Slicing a valley into transverse oscillators

A particle in two dimensions has H = −∇² + V with V = x²/2 + (2x² + 2)²(y − x²/2)² (ħ²/2m = 1). E₀ is its lowest energy. Bound E₀ from below by solving for y at fixed x, and from above by a trial state.

Bounds are rounded outwards (lower ones down, upper ones up). Gaps and percentages come from the rounded numbers as printed.

At fixed x the y oscillator has energy at least 2x² + 2. So E₀ is at least the lowest level of a particle on the line, for which now V = 5x²/2 + 2. Its ground state is even, so work on x > 0. For real W(x), integrating ‖ψ′ + Wψ‖² by parts gives H = A†A + U, with A = d/dx + W and U = V + W′ − W² (W(0) = 0 leaves no boundary term). As A†A ≥ 0, E₀ ≥ inf U, and a number lies under U if the difference can be written with no negative term.

With W = ax, U = (5/2 − a²)x² + a + 2, and inf U is largest near a = 1.58. For W = 25x/16,
  W′ = 25/16 and W² = 625x²/256
  U = 15x²/256 + 57/16
  U − 57/16 = 15x²/256 ≥ 0
so E₀ ≥ 57/16 > 3.56.

Upper bound, in the plane. Under ψ², let x and y − κx²/2 be independent Gaussians with variances α and β, and means 0. The Gaussian has ⟨H⟩ = 1/(4α) + 1/(4β) + ακ²/(4β) + α/2 + β(12α² + 8α + 4) + (1 − κ)²(105α⁴ + 30α³ + 3α²), and α = 1/4, β = 3/16 and κ = 3/4 give E₀ ≤ 1 + 4/3 + 3/16 + 1/8 + 81/64 + 273/4096 = 48883/12288 < 3.98.

So 3.56 ≤ E₀ ≤ 3.98, a gap of 11% of the zero-point energy. Numerically (uncertified) E₀ ≈ 3.865. On the same scale the lower bound misses it by 7.9%, and the upper by 3.0%. The problem on the line has its level near 3.581, so slicing causes 93% of the best lower bound's miss.